Closed-form bounds for a C₂₁H₁₅ radical with four hexagons in the Hubbard model

The molecule is C₂₁H₁₅, with the SMILES [CH2]c1ccc2cc(-c3ccccc3)c3ccccc3c2c1. Its 21 carbons, numbered in that order, have one π orbital each, and the 24 bonds are 1–2–…–13, 14–15–…–21, 2–21, 5–20, 7–14, 8–13 and 14–19. The Hamiltonian is H = −t Σ hᵢⱼ + U Σ nᵢ↑nᵢ↓, where hᵢⱼ = Σσ (c†ᵢσ cⱼσ + h.c.) hops along a bond. Here t = 1 and U = 6, so energies are in units of t.

We bracket E₀, the lowest energy of this finite lattice model with 21 π electrons, from the bond graph and its spectrum. Working figures are rounded, while bounds come from interval arithmetic.

Bounds are rounded outwards (lower ones down, upper ones up), and working figures to the nearest. Gaps and percentages come from the printed bounds.

The graph is bipartite, with the 11 atoms 1, 3, 5, 7, 9, 11, 13, 15, 17, 19 and 21 on one sublattice and 10 on the other, so by Lieb's theorem the ground state has spin 1/2. Its adjacency matrix A has one zero eigenvalue, and the others are ±x, where y = x² solves y¹⁰ − 24y⁹ + 242y⁸ − … + 208 = 0. So x = 2.5067, 2.1403, 1.9809, 1.6361, 1.4142, 1.2562, 1 (twice), 0.7634 and 0.6116. Dropping the repulsion gives E₀ ≥ −2Σx ≥ −28.619.

At half filling the repulsion equals 3Σ(nᵢ − 1)². Shared equally among each atom's bonds, it leaves 24 dimers, whose lowest states are singlets at w/2 − √(w²/4 + 4), with w the mean of 6/degree over the two ends.

degrees | bonds | w | energy ≥
1 and 3 | 1 | 4 | −0.8285
2 and 2 | 8 | 3 | −1.0000
2 and 3 | 10 | 5/2 | −1.1085
3 and 3 | 5 | 2 | −1.2361

These add up to −26.0940. Give each atom all of its repulsion and half of each hop. Its d neighbours act as one orbital with hopping √d/2, so that star's lowest energy is 1.5 − √(2.25 + d). With one of degree 1, 13 of degree 2 and seven of degree 3, E₀ ≥ −0.3028 − 13×0.5616 − 7×0.7913 = −13.1427.

Langer and Mattis's bound splits H − 31.5 by spin, into two copies of Tσ + 1.5Σsᵢ(nᵢσ − ½), where Tσ is one spin's hopping and sᵢ = 2nᵢ,−σ − 1 = ±1 is conserved. With s the diagonal matrix of those signs, each is at least −½tr√(A² + 2.25 − 1.5(As + sA)). Changing sign on one sublattice reverses only the last term, so by concavity it can be dropped:
E₀ ≥ 31.5 − tr√(A² + 2.25) ≈ 31.5 − 2(2.9212 + 2.6136 + 2.4847 + 2.2196 + 2.0615 + 1.9565 + 2×1.8028 + 1.6831 + 1.6199) − 1.5 = −12.3314, and the certified bound is E₀ ≥ −12.332.

For upper bounds, let the two spins fill the negative levels of −A with opposite staggered potentials ±Δ. At Δ = 2.6, with ω = √(x² + Δ²), each eigenvalue ±x contributes −x²/ω to the hopping energy and Δ/ω to the total staggered moment.

x | eigenvalues | ω | x²/ω | Δ/ω
2.5067 | 2 | 3.6116 | 1.7398 | 0.7199
2.1403 | 2 | 3.3676 | 1.3603 | 0.7721
1.9809 | 2 | 3.2686 | 1.2005 | 0.7954
1.6361 | 2 | 3.0719 | 0.8714 | 0.8464
1.4142 | 2 | 2.9597 | 0.6757 | 0.8785
1.2562 | 2 | 2.8876 | 0.5465 | 0.9004
1.0000 | 4 | 2.7857 | 0.3590 | 0.9333
0.7634 | 2 | 2.7098 | 0.2151 | 0.9595
0.6116 | 2 | 2.6710 | 0.1400 | 0.9734
0.0000 | 1 | 2.6000 | 0.0000 | 1.0000

The hopping energy is −14.9346, and the moment per atom is m = 0.87735. Each atom's double occupancy is (1 − mᵢ²)/4, and uneven moments only lower the total, so this spin-density wave's repulsion is at most 31.5(1 − m²) ≈ 7.2531, and E₀ ≤ −7.681. A self-consistent unrestricted determinant reaches −7.703, with |n↑ − n↓| = 0.95 (1), 0.89 (3, 4, 6, 9, 10, 11, 12, 13, 15, 16, 17, 18, 21), 0.85 (7) and 0.84 (2, 5, 8, 14, 19, 20) on the atoms in brackets.

A product of singlets puts the six-electron ground state on the hexagons {2, 3, 4, 5, 20, 21}, {8, 9, 10, 11, 12, 13} and {14, 15, 16, 17, 18, 19} (at most −2.6485 each) and the two-electron one on 6–7 (3 − √13 = −0.6056), and leaves one electron on atom 1. The other five bonds average to zero, so E₀ ≤ −8.551.

With the product of singlets, −12.332 ≤ E₀ ≤ −8.551, a gap of 44% of that state's binding energy from separate atoms. The ground state is also a trial state at any other U′, with energy E₀ + (U′ − 6)D, where D = Σ⟨nᵢ↑nᵢ↓⟩. Langer and Mattis's bound is −20.597 at U′ = 2 and −5.381 at U′ = 17, so (−5.381 + 8.551)/11 ≤ D ≤ (−8.551 + 20.597)/4. The mean double occupancy D/21 therefore lies between 0.013 and 0.144.